The best order of 8 unequal line charges in a linear harmonic trap

8 classical particles move on the x axis: 2 of kind A (charge q = 1, trap energy 0.5x²), 2 of kind B (charge q = 2, trap energy x²), 3 of kind C (charge q = 3, trap energy 1.5x²) and 1 of kind D (charge q = 4, trap energy 2x²). A pair at distance r adds −qq′ ln r. Find the order in the ground state, and enclose its energy E₀.

Bounds, including the cost of other orders, are rounded outwards (lower ones down, upper ones up), and the closest rival's energy down and its slack up. Percentages come from the printed bounds.

Clusters first. Write each trap energy as kx²/2. The k total 19, so Lagrange's identity bounds the trap energy below by Σ_pairs kk′r²/38, and each pair can be minimized alone.
pair | number | energy | best r | minimum
AA | 1 | (1/38)r² − ln r | 4.359 | −0.9722
AB | 4 | (1/19)r² − 2 ln r | 4.359 | −1.9444
AC | 6 | (3/38)r² − 3 ln r | 4.359 | −2.9167
AD | 2 | (2/19)r² − 4 ln r | 4.359 | −3.8889
BB | 1 | (2/19)r² − 4 ln r | 4.359 | −3.8889
BC | 6 | (3/19)r² − 6 ln r | 4.359 | −5.8333
BD | 2 | (4/19)r² − 8 ln r | 4.359 | −7.7778
CC | 3 | (9/38)r² − 9 ln r | 4.359 | −8.7500
CD | 3 | (6/19)r² − 12 ln r | 4.359 | −11.6666
So E₀ ≥ −149.73. The sum of a triple's three such pair energies has the minimum (certified as below) ABA −4.379 (×2), ACA −6.250 (×3), ADA −8.149 (×1), ABB −6.967 (×2), ACB −9.727 (×12), ADB −12.539 (×4), ACC −13.289 (×6), ADC −17.014 (×6), BCB −13.851 (×3), BDB −17.517 (×1), BCC −18.118 (×6), BDC −22.640 (×6), CCC −23.131 (×1), CDC −28.457 (×3). Each pair lies in 6 triples, and dividing the total by 6 gives E₀ ≥ −135.07. The 70 clusters of 4, divided by 15, give −124.86. The 56 clusters of 5, divided by 20, give −117.46.

In a fixed order each pair energy is convex in x′ − x, so it lies above its tangent at trial positions, a constant force qq′/r. The particles then decouple. With G the net force on one from the others, minimizing kx²/2 − Gx gives E ≥ E_trial − Σ (kx − G)²/(2k) for that whole order. Take ABCCDCBA at −5.06, −3.92, −2.48, −0.95, 0.73, 2.47, 3.91, 5.05. For each later particle, a row gives the distance, the pair energy and the force on that particle.
A₁ | 1.14, −0.262057, 1.7544 | 2.58, −2.843368, 1.1628 | 4.11, −4.240269, 0.7299 | 5.79, −7.024529, 0.6908 | 7.53, −6.056685, 0.3984 | 8.97, −4.387771, 0.223 | 10.11, −2.313525, 0.0989
B₂ | 1.44, −2.187859, 4.1667 | 2.97, −6.531372, 2.0202 | 4.65, −12.294938, 1.7204 | 6.39, −11.128406, 0.939 | 7.83, −8.23185, 0.5109 | 8.97, −4.387771, 0.223
C₃ | 1.53, −3.82741, 5.8824 | 3.21, −13.995251, 3.7383 | 4.95, −14.394488, 1.8182 | 6.39, −11.128406, 0.939 | 7.53, −6.056685, 0.3984
C₄ | 1.68, −6.225526, 7.1429 | 3.42, −11.066765, 2.6316 | 4.86, −9.486231, 1.2346 | 6, −5.375278, 0.5
D₅ | 1.74, −6.646621, 6.8966 | 3.18, −9.25505, 2.5157 | 4.32, −5.853022, 0.9259
C₆ | 1.44, −2.187859, 4.1667 | 2.58, −2.843368, 1.1628
B₇ | 1.14, −0.262057, 1.7544
particle | G | kx | slack
A₁ | −5.0582 | −5.06 | 1.62×10⁻⁶
B₂ | −7.8258 | −7.84 | 5.04×10⁻⁵
C₃ | −7.4468 | −7.44 | 7.71×10⁻⁶
C₄ | −2.8766 | −2.85 | 0.000118
D₅ | 2.9542 | 2.92 | 0.000146
C₆ | 7.3543 | 7.41 | 0.000517
B₇ | 7.8355 | 7.82 | 6.01×10⁻⁵
A₈ | 5.0634 | 5.05 | 8.98×10⁻⁵
The rows' pair energies sum to −27.128204 − 44.762196 − 49.40224 − 32.1538 − 21.754693 − 5.031227 − 0.262057, and the trap adds 77.004050. The minimum for ABCCDCBA is therefore in [−103.49136, −103.49036].

trial for ABCCDCBA | lower | upper | gap/(Σ_pairs qq′)
equal spacing 1.4 from −4.9, matched to the equilibrium | −107.7 | −101.2 | 4.2%
equilibrium rounded to 0.1 | −103.62 | −103.45 | 0.11%
equilibrium rounded to 0.01 | −103.49136 | −103.49036 | 0.00065%
equilibrium rounded to 0.001 | −103.4905808 | −103.4905716 | 6.0×10⁻⁶%
Here Σ_pairs qq′ = 154. Measured from the final upper bound, the cluster bounds leave 30%, 21%, 14% and 9.1%.

The closest rival, ABCCCDBA, taken at −5.06, −3.92, −2.49, −0.97, 0.51, 2.23, 3.89, 5.04, has the unbalanced forces −0.005, −0.026, 0.031, 0.034, 0.03, −0.044, −0.014, 0.005, so it can't go below its energy less its slack, −103.3911 − 0.0010 = −103.3921. Certifying all 840 orders (up to reflection) at their equilibria, in interval arithmetic, took 1.8 s. The table has the lowest 14 and the highest two.
rank | order | spacings | E, at least
1 | ABCCDCBA | 1.14, 1.44, 1.53, 1.68, 1.74, 1.45, 1.14 | −103.4905742
2 | ABCCCDBA | 1.14, 1.44, 1.52, 1.48, 1.71, 1.66, 1.15 | −103.3914
3 | AACCDCBB | 0.85, 1.22, 1.57, 1.69, 1.70, 1.38, 1.32 | −103.382
4 | ABBCDCCA | 1.13, 1.20, 1.32, 1.68, 1.71, 1.64, 1.40 | −103.377
5 | ABCCDCAB | 1.14, 1.44, 1.53, 1.68, 1.73, 1.15, 1.04 | −103.362
6 | AABCDCCB | 0.83, 0.98, 1.36, 1.70, 1.69, 1.58, 1.57 | −103.362
7 | ABCCDBCA | 1.14, 1.44, 1.53, 1.68, 1.50, 1.40, 1.40 | −103.361
8 | ABBDCCCA | 1.13, 1.21, 1.52, 1.68, 1.51, 1.63, 1.40 | −103.361
9 | ABCDCCAB | 1.14, 1.45, 1.73, 1.68, 1.52, 1.14, 1.04 | −103.361
10 | ABCDCBCA | 1.14, 1.44, 1.73, 1.68, 1.30, 1.39, 1.39 | −103.349
11 | AACDCCBB | 0.85, 1.22, 1.78, 1.68, 1.50, 1.37, 1.32 | −103.347
12 | ABCBDCCA | 1.14, 1.43, 1.30, 1.45, 1.71, 1.64, 1.40 | −103.326
13 | AACCCDBB | 0.85, 1.21, 1.56, 1.49, 1.69, 1.58, 1.33 | −103.325
14 | AABCCDCB | 0.83, 0.98, 1.35, 1.50, 1.68, 1.79, 1.58 | −103.323
839 | CCBBAACD | 1.72, 1.28, 1.01, 0.77, 0.57, 1.00, 1.86 | −101.69
840 | CCBAABCD | 1.71, 1.27, 0.77, 0.56, 0.77, 1.25, 1.87 | −101.66
The first equilibrium's energy is at most −103.4905741. So −103.4905742 ≤ E₀ ≤ −103.4905741, and the ground state is ABCCDCBA. Any inequivalent order costs at least 0.099 more, about 0.064% of Σ_pairs qq′.